Counting the levels of NaH¹¹⁺ under −2 at R = 6

An electron in ℝ³ has H = −½Δ − 11/r_A − 1/r_B in atomic units, with A and B fixed 6 apart. How many states, not counting spin, lie below E = −2?

Intervals for energies are rounded outwards (lower ends down, upper ends up). The percentage comes from the printed numbers.

The united atom, of charge 12, has n < 6 there, or 1 + 4 + 9 + 16 + 25 = 55 states. The classical phase space holds 63.9. None of this is a proof.

With ξ = (r_A+r_B)/6, η = (r_B−r_A)/6 and axial angular momentum ±m, 2r_Ar_B(H + 2) splits into
X = −∂(ξ²−1)∂ + m²/(ξ²−1) + 36(ξ²−1) − 72ξ and Y = −∂(1−η²)∂ + m²/(1−η²) + 36(1−η²) − 60η.
Its positive prefactor keeps the number of negative directions, so each pair of eigenvalues with αᵢ + βⱼ < 0 is one level under −2, whose united-atom name has l = j+m and n = i+l+1. On Laguerre and Legendre series X and Y are diagonal plus squares. Dropping all squares gives αᵢ ≥ 12(2i+m+1) − m²/4 − 102 and βⱼ ≥ l(l+1) − 60. Keeping the squares among the first N and L coefficients raises these floors, and setting the other coefficients to zero gives ceilings. That brackets the number of levels at each m:
N | L | m=0 | m=1 | m=2 | m=3 | m=4 | m≥5 | states | time
0 | 0 | 0–56 | 0–46 | 0–34 | 0–26 | 0–17 | 0–18 | 0–338 | 2 ms
2 | 3 | 5–49 | 3–36 | 3–27 | 2–16 | 1–10 | 0–5 | 23–237 | 10 ms
3 | 5 | 9–40 | 7–27 | 6–16 | 3–8 | 1–4 | 0–1 | 43–152 | 10 ms
4 | 7 | 14–29 | 10–17 | 6–12 | 3–5 | 1–2 | 0 | 54–101 | 20 ms
5 | 9 | 16–21 | 10–13 | 6–7 | 3 | 1 | 0 | 56–69 | 20 ms
6 | 12 | 16 | 10–11 | 6 | 3 | 1 | 0 | 56–58 | 20 ms
8 | 16 | 16 | 10 | 6 | 3 | 1 | 0 | 56 | 30 ms

Here are the eigenvalues, each certified to a unit in its last place, and the last β with which each α has a negative sum. All of them grow with m, so the first empty m ends the list.
m = 0: α = −66.6, −50.5, −29.2, −4.0, 24.5, 55.8, …; β = −44.5, −14.8, 11.8, 34.7, 52.9, 62.6, 69.9, …. −66.6 pairs up to 62.6 (1sσ to 6hσ); −50.5 pairs up to 34.7 (2sσ to 5fσ); −29.2 pairs up to 11.8 (3sσ to 5dσ); −4.0 pairs up to −14.8 (4sσ, 5pσ); 24.5 pairs up to −44.5 (5sσ).
m = 1: α = −60.2, −41.0, −17.5, 9.4, 39.3, …; β = −28.9, −0.6, 24.3, 45.2, 60.5, …. −60.2 pairs up to 45.2 (2pπ to 5gπ); −41.0 pairs up to 24.3 (3pπ to 5fπ); −17.5 pairs up to −0.6 (4pπ, 5dπ); 9.4 pairs up to −28.9 (5pπ).
m = 2: α = −53.2, −31.4, −6.0, 22.6, …; β = −12.9, 13.8, 37.1, 55.9, …. −53.2 pairs up to 37.1 (3dδ to 5gδ); −31.4 pairs up to 13.8 (4dδ, 5fδ); −6.0 pairs up to −12.9 (5dδ).
m = 3: α = −45.7, −21.8, 5.5, …; β = 3.4, 28.6, 50.3, …. −45.7 pairs up to 28.6 (4fφ, 5gφ); −21.8 pairs up to 3.4 (5fφ).
m = 4: α = −38.0, −12.0, …; β = 20.0, 43.9, …. −38.0 pairs up to 20.0 (5gγ).
m = 5: α = −30.0, …; β = 37.1, …. No sum is negative.
That makes exactly 16 + 2×(10 + 6 + 3 + 1) = 56 states.

Compared with the united atom, 6hσ has sunk below −2. As 56 > 55, merging the nuclei, which does bound the ground state from below, fails for excited ones. The last level in is 6hσ, in [−2.317, −2.316], and the first out is 6hπ, in [−1.986, −1.985]. Phase space was 14% too high.

At R = 3, X's last terms become 9(ξ²−1) − 36ξ, and Y's 9(1−η²) − 30η.
m = 0: α = −40.2, −32.5, −22.4, −8.7, 7.6, 26.3, …; β = −20.9, −3.6, 11.2, 22.8, 30.5, 38.3, 49.1, …. −40.2 pairs up to 38.3 (1sσ to 6hσ); −32.5 pairs up to 30.5 (2sσ to 6gσ); −22.4 pairs up to 11.2 (3sσ to 5dσ); −8.7 pairs up to −3.6 (4sσ, 5pσ); 7.6 pairs up to −20.9 (5sσ).
m = 1: α = −39.3, −29.0, −16.5, −1.4, 16.2, …; β = −11.5, 4.7, 18.1, 28.7, 38.0, 49.1, …. −39.3 pairs up to 38.0 (2pπ to 6hπ); −29.0 pairs up to 28.7 (3pπ to 6gπ); −16.5 pairs up to 4.7 (4pπ, 5dπ); −1.4 pairs up to −11.5 (5pπ).
m = 2: α = −37.6, −25.2, −10.9, 5.7, …; β = −1.6, 13.5, 26.1, 37.2, 48.9, …. −37.6 pairs up to 37.2 (3dδ to 6hδ); −25.2 pairs up to 13.5 (4dδ, 5fδ); −10.9 pairs up to −1.6 (5dδ).
m = 3: α = −35.4, −21.3, −5.4, …; β = 8.8, 23.2, 35.9, …. −35.4 pairs up to 23.2 (4fφ, 5gφ); −21.3 pairs up to 8.8 (5fφ).
m = 4: α = −32.8, −17.2, …; β = 20.0, 34.3, …. −32.8 pairs up to 20.0 (5gγ).
m = 5: α = −30.0, …; β = 32.3, …. No sum is negative.
That makes exactly 17 + 2×(12 + 7 + 3 + 1) = 63 states. From R = 6, the list gains 6hδ, 6hπ, 6gπ and 6gσ.

At R = 12, X's last terms become 144(ξ²−1) − 144ξ, and Y's 144(1−η²) − 120η.
m = 0: α = −125.6, −85.8, −41.2, 7.4, 59.8, 115.4, …; β = −92.3, −38.4, 11.9, 58.4, 100.4, 136.8, …. −125.6 pairs up to 100.4 (1sσ to 5gσ); −85.8 pairs up to 58.4 (2sσ to 5fσ); −41.2 pairs up to 11.9 (3sσ to 5dσ); 7.4 pairs up to −38.4 (4sσ, 5pσ); 59.8 pairs up to −92.3 (5sσ).
m = 1: α = −106.9, −64.6, −17.9, 32.7, 86.7, …; β = −64.5, −12.3, 36.2, 80.5, 120.0, …. −106.9 pairs up to 80.5 (2pπ to 5gπ); −64.6 pairs up to 36.2 (3pπ to 5fπ); −17.9 pairs up to −12.3 (4pπ, 5dπ); 32.7 pairs up to −64.5 (5pπ).
m = 2: α = −88.0, −43.3, 5.5, 57.9, …; β = −36.5, 14.0, 60.5, 102.6, …. −88.0 pairs up to 60.5 (3dδ to 5gδ); −43.3 pairs up to 14.0 (4dδ, 5fδ); 5.5 pairs up to −36.5 (5dδ).
m = 3: α = −68.9, −21.9, 28.8, …; β = −8.3, 40.3, 84.9, …. −68.9 pairs up to 40.3 (4fφ, 5gφ); −21.9 pairs up to −8.3 (5fφ).
m = 4: α = −49.5, −0.5, …; β = 20.0, 66.9, …. −49.5 pairs up to 20.0 (5gγ).
m = 5: α = −30.0, …; β = 48.5, …. No sum is negative.
That makes exactly 15 + 2×(10 + 6 + 3 + 1) = 55 states. From R = 6, the list loses 6hσ.